The C2–C8 π bond order in o-xylylene from energy bounds alone

o-Xylylene, C₈H₈, is the planar ring C(CH₂)–C(CH₂)–CH–CH–CH–CH, numbered 1 to 6 in that order, with C7 on C1 and C8 on C2. The ring atoms lie on a circle in the yz plane, with z pointing from its centre to the middle of C1–C2 and numbers increasing from +z towards +y, and outside bonds are radial (120° angles within substituents). Its bonds, and their symmetric copies, are C1–C2 = 1.52, C2–C3 = 1.46, C3–C4 = 1.36, C4–C5 = 1.45, C1–C7 = 1.36 and C–H = 1.09 Å. Ĥ is the Coulomb Hamiltonian of 8 π electrons (48 more are frozen) in 8 orbitals: π₁² π₂² π₃² π₄² of Hartree–Fock (RHF) in cc-pVDZ, and the 4 virtual π combinations closest to the STO-3G space. Its rounded integrals define a finite-basis problem, not the continuum one. Energies are in mEh, with totals counted from E(RHF) = −307.559 Eh. The Fock levels are π₁ −504 (18% each on C1 and C2), π₂ −387 (19% each on C3 and C6), π₃ −386 (21% each on C4 and C5), π₄ −261 (22% each on C7 and C8), π₅ 143 (21% each on C7 and C8), π₆ 299 (20% each on C3 and C6), π₇ 301 (21% each on C4 and C5) and π₈ 472 (19% each on C1 and C2). Percentages are uncertified weights of orbitals on atoms and, below, of vectors in excitations i → a of the RHF determinant (only the largest are listed).

ψ is the lowest of 900 ¹A₁ states (in C₂v), and A is the C2–C8 π bond order, ½(u†v + v†u) summed over spin, for their atomic p_x orbitals u and v, averaged over its C₂v images. Operators are projected on these states. Atomic orbitals are the valence STO-3G functions, projected on the active orbitals and Löwdin-orthogonalized. Enclose ⟨A⟩ in ψ from the concavity of the lowest energy of Ĥ + λA, using a sharp floor under the second level and these trial states, found anew at each λ in fixed orbitals: configuration interaction truncated by excitation rank. Bounds are rounded outwards. Widths are taken from the printed bounds; other table entries, intermediate steps and diagnostics use unrounded values.

As exceptions, the worked example's bounds on ⟨A⟩, its δ, each λ* and ratios quoted in the text come from the printed numbers. The Ritz bound U is rounded up, and Temple's L down.

Shell by shell, RHF gives 2×0.1040 (π₁) + 2×0.1240 (π₂) + 2×0.1238 (π₃) + 2×0.1000 (π₄) ≈ 0.904. A's spectrum lies between A₋ = −1 and A₊ = 1. With ψ as a trial state, the lowest ¹A₁ level of Ĥ + λ(A − 0.9) obeys E₀(λ) ≤ E₀(0) + λ(⟨A⟩ − 0.9). So ⟨A⟩ is enclosed by a Ritz bound U ≥ E₀(0) and Temple's L = E − σ²/(β − E) ≤ E₀(±λ), where E and σ are a trial state's mean energy and spread. β is the second level (at λ = 0, 31% π₄² → π₅²) rounded down, and is proved by an untimed Cholesky factorization after lifting the lowest state. λ is in mEh.

CISDT (289 functions) has U = −94.6. At λ = 200, L = −112.80 − 121.92²/(28 + 112.80) ≈ −218.4, so ⟨A⟩ ≥ 0.9 + (−218.4 + 94.6)/200 ≈ 0.28. At λ = −1000, L = −118.81 − 88.824²/(200 + 118.81) ≈ −143.6, so ⟨A⟩ ≤ 0.9 + (−94.6 + 143.6)/1000 ≈ 0.95.
λ | E | σ | β | L | ⟨A⟩
−2000 | −190.2 | 89.8 | 131 | −215.4 | ≤ 0.97
−1000 | −118.8 | 88.8 | 200 | −143.6 | ≤ 0.95
−500 | −95.1 | 93.4 | 216 | −123.2 | ≤ 0.96
−200 | −90.1 | 100 | 203 | −124.2 | ≤ 1.05
0 | −94.6 | 108 | 146 | −143.0 | –
50 | −97.4 | 111 | 121 | −153.4 | ≥ −0.28
100 | −101.2 | 114 | 92 | −168.2 | ≥ 0.16
200 | −112.8 | 122 | 28 | −218.4 | ≥ 0.28
500 | −233.1 | 165 | −150 | −560.1 | ≥ −0.04
1000 | −673.1 | 195 | −648 | −2183.3 | ≥ −1.19

Summed over excited states, the uncertified curvature −E₀″(0) is χ = 2×0.119²/249 (31% π₄² → π₅²) + 2×0.105²/331 (23% π₁ → π₅) + 2×0.0948²/680 (8.2% π₁ π₄ → π₅ π₇) + 2×0.0906²/741 (9.0% π₃ π₄ → π₅ π₇) + … ≈ 0.000375. If the uncertainty δ = U − L(0) = 48.4 and χ stayed constant, ±λ would give a width of 2δ/λ + χλ, which is least, 0.38, at λ* = √(96.8/0.000375) ≈ 510. At the two best λ, though, E − L is 110 and 25. Of the actual 0.67, rounding aside, about 72% comes from the errors of L, 20% from curvature and the rest from the error of U. Upper bounds E cannot replace L: doing so at λ = ±50 would claim [0.8440, 0.8597], and miss the true 0.8369.

For each trial space, trying round λ in a range set by λ*, the excitation gap and A's spread, and with the width in units of 0.0666, the distance from RHF's 0.9035 to the uncertified true 0.8369:
trial | dimension | ms each | δ | λ* | best λ tried | lower | upper | width
RHF | 1 | <0.1 | 500 | 1600 | 100, −1000 | A₋ | A₊ | 30
CISD | 81 | 0.6 | 51 | 520 | 200, −1000 | 0.23 | 0.97 | 11
CISDT | 289 | 4 | 48 | 510 | 200, −1000 | 0.28 | 0.95 | 10
CISDTQ | 611 | 28 | 2.8 | 120 | ±100 | 0.77 | 0.88 | 1.7
CISDTQ5 | 819 | 72 | 2.4 | 110 | ±100 | 0.778 | 0.872 | 1.4
CISDTQ56 | 891 | 140 | 0.040 | 15 | ±20 | 0.830 | 0.843 | 0.20

From CISDT to CISDTQ56, δ shrinks 1200-fold and the width 52-fold. The RHF value, 0.9035, is first excluded by CISDTQ, and CISDTQ56 proves that correlation in this space lowers ⟨A⟩ by 0.060 to 0.074. Of the uncertified shift, −0.0666, changes of occupation (chiefly π₂ −0.069, π₃ −0.070, π₄ −0.126, π₅ +0.134 and π₇ +0.069) supply −0.0692. The other 0.0026 is off-diagonal, A_pq times the density matrix, with its largest terms from π₄–π₇ (2×0.0486×0.0171 ≈ 0.0017), π₃–π₅ (2×0.0429×0.0182 ≈ 0.0016) and π₂–π₄ (2×0.121×(−0.00405) ≈ −0.00098).